Local-energy lower bounds in the S sector of charges −3, −2, +5 with masses 1, 3, 3

Particles 1, 2 and 3 have charges −3, −2, +5 and masses 1, 3, 3, and move in continuous space. With ħ = 1,
H = p₁²/2 + p₂²/6 + p₃²/6 − 15/r₁ − 10/r₂ + 6/r₁₂,
where r₁ and r₂ are measured from particle 3 and p₃ = −p₁ − p₂.
The S sector has L = 0 and even parity. Its continuum starts at E∞ = −84.375, the 1s energy of the pair (1, 3), whose reduced mass is 0.75. Bound the bottom E₁ of its spectrum from below without knowing any higher level, with gaps relative to the binding energy B = E∞ − E₁.

Bounds and the final range are rounded outwards (lower ends down, upper ends up). Gaps come from the printed numbers.

Barta's inequality. Take φ = exp(−S), which needn't be normalizable. Writing ψ = φf gives ⟨H⟩ = ∫ |φ|² Σᵢ|∇ᵢf|²/(2mᵢ) + ⟨Hφ/φ⟩, so E₁ is at least the infimum of the local energy Hφ/φ = V + Σᵢ(ΔᵢS − |∇ᵢS|²)/(2mᵢ). The poles of the potential V cancel if S's slope in each distance is exactly that pair's reduced mass times its attraction, here 0.75 × 15, 1.5 × 10 and −0.75 × 6. That gives S₀ = 11.25r₁ + 15r₂ − 4.5r₁₂ and, with θᵢ the angle at particle i,
Hφ/φ = −172.875 + 50.625 cos θ₁ + 22.5 cos θ₂ − 56.25 cos θ₃.
This is least on a straight line, since a stationary triangle would need all three cosines' coefficients to share a strict sign. With particle 1, 2 or 3 in the middle it is −257.25, −201 or −43.5, so E₁ ≥ −257.25. Dropping the repulsion and p₃² gives −262.5, which is worse. From above, 126 Hylleraas terms give E₁ ≤ −117.238, which sets the scale B ≈ 32.86.

Cubic corrections. Take S = S₀ + P/(ℓ² + r₁² + r₂²) with ℓ = 0.2, where the cubic P leaves those slopes unchanged wherever two particles meet. Hφ/φ is concave in P, so the best P solves a convex problem. Its terms were dropped one at a time, always the one least missed on a sample of triangles. The table admits them in the reverse order, and gives the best bound so far:
term added | E₁ ≥ | gap/B
r₁₂² | −257.25 | 4.3
r₂(r₁² − r₁₂²) | −207.9 | 2.8
r₁³ | −184.1 | 2.0
r₂³ | −180.8 | 1.9
r₁₂³ | −177.1 | 1.8
r₁(r₂² − r₁₂²) | −174.8 | 1.8
[r₁r₂(r₁ + r₂ − r₁₂) + r₁₂(r₁² + r₂²)/2] | −159.8 | 1.3
r₂² | −158.1 | 1.2
r₁² | −155.3 | 1.2
r₁₂(r₁² − r₂²) | −154.8 | 1.1
With all the terms, ℓ = 0.03 gives −174.1, ℓ = 0.08 gives −163, ℓ = 0.4 gives −159 and ℓ = 0.9 gives −190.7.

Certificates. Clearing denominators turns Hφ/φ − E into a polynomial of degree 11, and its Bernstein coefficients are checked to be nonnegative on boxes of size and shape that cover all triangles, however large. With P's coefficients rounded, which can cost a little,
P = 0.6r₁₂² − 4.3r₂(r₁² − r₁₂²) proves E₁ ≥ −208.1;
P = 0.9r₁₂² − 3r₁³ − 2.3r₂(r₁² − r₁₂²) proves E₁ ≥ −185.3;
P = 0.38r₁² + 0.71r₂² + 0.91r₁₂² − 6.5r₁³ − 8.2r₂³ − 3.7r₁₂³ − 5.1r₁(r₂² − r₁₂²) − 5.6r₂(r₁² − r₁₂²) + 5.6[r₁r₂(r₁ + r₂ − r₁₂) + r₁₂(r₁² + r₂²)/2] proves E₁ ≥ −156.5. On a few triangles, the local energy of S₀ compares as follows with that for the last P, whose three parts use the unrounded slopes:
r₁, r₂, r₁₂ | Hφ/φ for S₀ | S's three slopes | V | terms linear in S | quadratic term | Hφ/φ
0.07, 0.14, 0.07 | −257 | 10.7, 11.5, −0.679 | −200 | 246 | −166 | −120
0.07, 0.14, 0.21 | −44 | 11.2, 12.4, 1.48 | −257.1 | 253.2 | −113.5 | −117.4
0.07, 0.35, 0.42 | −44 | 12.2, 6.79, 1.31 | −228.57 | 243.92 | −106.57 | −91.22
0.14, 0.07, 0.07 | −201 | 7.81, 14.8, −0.755 | −164 | 197 | −151 | −118
0.14, 0.21, 0.28 | −104 | 9.25, 9.47, 2.36 | −133 | 92 | −105 | −146
0.21, 0.28, 0.35 | −125 | 8.25, 8.43, 2.50 | −90.0 | 53.7 | −91.3 | −127.6
0.28, 0.35, 0.07 | −257 | 9.31, 9.28, −2.17 | 3.571 | 30.674 | −131.936 | −97.691
0.35, 0.14, 0.28 | −170 | 3.89, 14.4, 2.10 | −92.857 | 85.405 | −98.753 | −106.205

What holds the cubic bound down at ℓ = 0.2. The dual optimum (uncertified) is a distribution over the triangles where Hφ/φ is least. Each row merges nearby triangles and shows the heaviest:
weight | r₁, r₂, r₁₂
51% | 0.136, 0.137, 0.225
16% | 0.0593, 0.0593, ≈ 0 (flat)
13% | infinitely large, as 1.00 : 1.00 : ≈ 0 (flat)
11% | 0.125, 0.003, 0.122 (flat)
5% | infinitely large, as ≈ 0 : 1.00 : 1.00 (flat)
4% | ≈ 0, 0.138, 0.138 (flat)
< 1% | all others

Higher degrees. Take S = S₀ + P/(ℓ² + r₁² + r₂²)ⁿ, with P of degree 2n + 1 and ℓ from a coarse scan:
n | coefficients | ℓ | E₁ ≥ | gap/B | seconds
1 | 10 | 0.2 | −154.8 | 1.1 | 1
2 | 40 | 0.2 | −122.64 | 0.16 | 8
3 | 98 | 0.1 | −118.191 | 0.029 | 50
So −118.191 ≤ E₁ ≤ −117.238. The binding energy lies between 32.863 and 33.816.